Moment hierarchy for a compass-type model on the line graph of the NbO net, K = (1, 1, 1)

Spins 1/2 with Pauli matrices σ = (X, Y, Z) sit on the infinite line graph of the NbO net (a site on each of its bonds, with two sites joined if those bonds meet). Its 3D cell has six sites (A1 to A6), and A5(−1,0,−1) is A5 shifted by (−1,0,−1) cells. Each cell's 18 bonds form three symmetry classes:
class 1, K₁ = 1: x-bonds A1–A5(−1,0,−1), A1–A6(−1,−1,−1), A2–A3, A2–A4, A3–A4(0,1,0), A5–A6 (making chains)
class 2, K₂ = 1: y-bonds A1–A2, A1–A4(−1,0,0), A2–A6, A3–A5(−1,0,−1), A3–A6(0,0,−1), A4–A5 (making hexagons)
class 3, K₃ = 1: z-bonds A1–A3, A1–A3(−1,−1,0), A2–A5, A2–A5(−1,0,−1), A4–A6, A4–A6(0,−1,−1) (making chains)
H = Σ K σᵞᵢσᵞⱼ counts each bond once. Here γ is the bond's own axis. Bound the ground-state energy per site, e.

Bounds and proved ranges are rounded outwards (lower ends down, upper ends up). Gaps and percentages come from the printed numbers.

Let k₁, k₂, k₃ be the means of ⟨σᵞσᵞ⟩ over each class. Then e = k₁ + k₂ + k₃. Squares give a first bound. Products are symmetrized, so that anticommuting strings cancel, and a string outside H is bounded by ±1.
Call A1 site 0 and A5(−1,0,−1), A6(−1,−1,−1), A2, A4(−1,0,0), A3, A3(−1,−1,0) sites 1 to 6, with T₁ = X₀X₁+X₀X₂, T₂ = Y₀Y₃+Y₀Y₄ and T₃ = Z₀Z₅+Z₀Z₆. For V = 3.5 + T₁ + T₂ + T₃,
  0 ≤ V² = 12.25 + 7T₁ + 7T₂ + 7T₃ + T₁² + 2T₁T₂ + 2T₁T₃ + T₂² + 2T₂T₃ + T₃².
On average T₁ = 2k₁, T₂ = 2k₂, T₃ = 2k₃, T₁² ≤ 4, T₁T₂ = 0, T₁T₃ = 0, T₂² ≤ 4, T₂T₃ = 0 and T₃² ≤ 4, so 14k₁ + 14k₂ + 14k₃ ≥ −24.25.
Multiplying by 1/14 gives e ≥ −1.7322.

Any state bounds e from above. These repeat a unit along the given cell vectors, perhaps with commuting or disjoint gates on top, so that interval arithmetic can evaluate them on the infinite lattice.
optimized unit | repeated by | e ≤
six unentangled spins | (1,0,0) (0,1,0) (0,0,1) | −1 + 10⁻⁶
six spins with 18 commuting gates exp(−iθSᶻSᶻ), one a bond, in local axes | (1,0,0) (0,1,0) (0,0,1) | −1.2311
one 14-site and one 10-site cluster | (2,1,1) (1,1,−1) (0,1,1) | −1.1598
one 14-site and one 10-site cluster joined by five 4-site gates | (2,1,1) (1,1,−1) (0,1,1) | −1.2492

The matrix ⟨P†Q⟩ over any list of operators is positive semidefinite in every state. A ground state averaged over symmetries keeps its energy, so entries can be equated under translations and 12 point operations, and many vanish or coincide by spin symmetries and time reversal. Optimizing over the remaining entries, or moments, is a semidefinite program, whose dual certificate is verified in interval arithmetic. The list is centred on A1, with 1 included, and reach is the sum of an operator's sites' distances from the centre, in bonds. For example, with A1, A5(−1,0,−1), A2, A3 as sites 0 to 3, the matrix's real part includes
P \ Q | X₀ | X₁ | iY₀Z₃ | iZ₀Y₂
X₀ | 1 | k₁ | −k₃ | k₂
X₁ | k₁ | 1 | 0 | 0
iY₀Z₃ | −k₃ | 0 | 1 | 0
iZ₀Y₂ | k₂ | 0 | 0 | 1

rung | operators added (how many) | moments | e ≥ | relative gap to −1.2492 | uncertified k₁, k₂, k₃ | seconds
1 | X, Y, Z to reach 1 (21); H's own bond strings to reach 1 (6) | 6 | −1.7321 | 39% | −0.58, −0.58, −0.58 | <0.1
2 | X, Y, Z to reach 4 (507); H's own bond strings to reach 5 (102) | 633 | −1.7321 | 39% | −0.58, −0.58, −0.58 | 0.3
3 | other Pauli strings on bonds to reach 3 (240) | 762 | −1.4305 | 15% | −0.48, −0.48, −0.48 | 0.4
4 | products of spins two steps apart to reach 2 (243) | 1091 | −1.3944 | 12% | −0.46, −0.47, −0.46 | 0.7
5 | three-spin products to reach 2 (405) | 1339 | −1.3918 | 11% | −0.46, −0.46, −0.46 | 1
6 | other Pauli strings on bonds to reach 7 (2288); products of spins two steps apart to reach 4 (1089); three-spin products to reach 3 (945) | 4428 | −1.3636 | 9.2% | −0.45, −0.46, −0.45 | 22
Three-spin products live on connected triples.

Starting from rung 5's −1.3918, each group of operators is either dropped or extended by one shell, and the extensions' gains were used to choose rung 6:
operators | e ≥ if dropped | next reach (how many) | moments | e ≥ if extended
X, Y, Z | −1.4215 | not run | – | –
H's own bond strings | −1.3944 | 6 (164) | 1803 | −1.3914
other Pauli strings on bonds | −1.4189 | 4 (384) | 1562 | −1.3901
products of spins two steps apart | −1.4168 | 3 (567) | 2005 | −1.3893
three-spin products | −1.3944 | 3 (945) | 1767 | −1.3849
Dropping X, Y, Z costs most, 0.0297 or 21% of that rung's gap. Of the extensions that were run, that of three-spin products gains most, 0.0069 or 4.8% of that rung's gap.

Rung 6 raises the −1.7322 worked out above to −1.3636, with a separate certificate that isn't printed. So −1.3636 ≤ e ≤ −1.2492, which is 0.2492 to 0.3636 below the unentangled state's −1. Minimizing and maximizing a mean under rung 5 and e ≤ −1.2492 bounds it too.
symmetry-averaged mean | rung 6, uncertified | best trial state | proved range
k₁ | −0.454 | −0.249 | −0.900 to −0.050
k₂ | −0.456 | −0.243 | −0.899 to −0.050
k₃ | −0.454 | −0.757 | −0.901 to −0.050

At other values of K₃, rung 5 and a state with commuting gates, its repeating unit and angles chosen afresh for each row, give these bounds, beside the rung's uncertified means:
K₃ | e ≥ | e ≤ | relative gap | k₁ | k₂ | k₃
0.25 | −1.2125 | −1.1281 | 7.5% | −0.60 | −0.60 | −0.08
0.5 | −1.2435 | −1.1492 | 8.2% | −0.58 | −0.58 | −0.17
0.75 | −1.2997 | −1.1838 | 9.8% | −0.54 | −0.54 | −0.29
1.25 | −1.5348 | −1.4401 | 6.6% | −0.35 | −0.35 | −0.67
1.5 | −1.7199 | −1.6609 | 3.6% | −0.26 | −0.26 | −0.80
2 | −2.1497 | −2.1225 | 1.3% | −0.17 | −0.17 | −0.90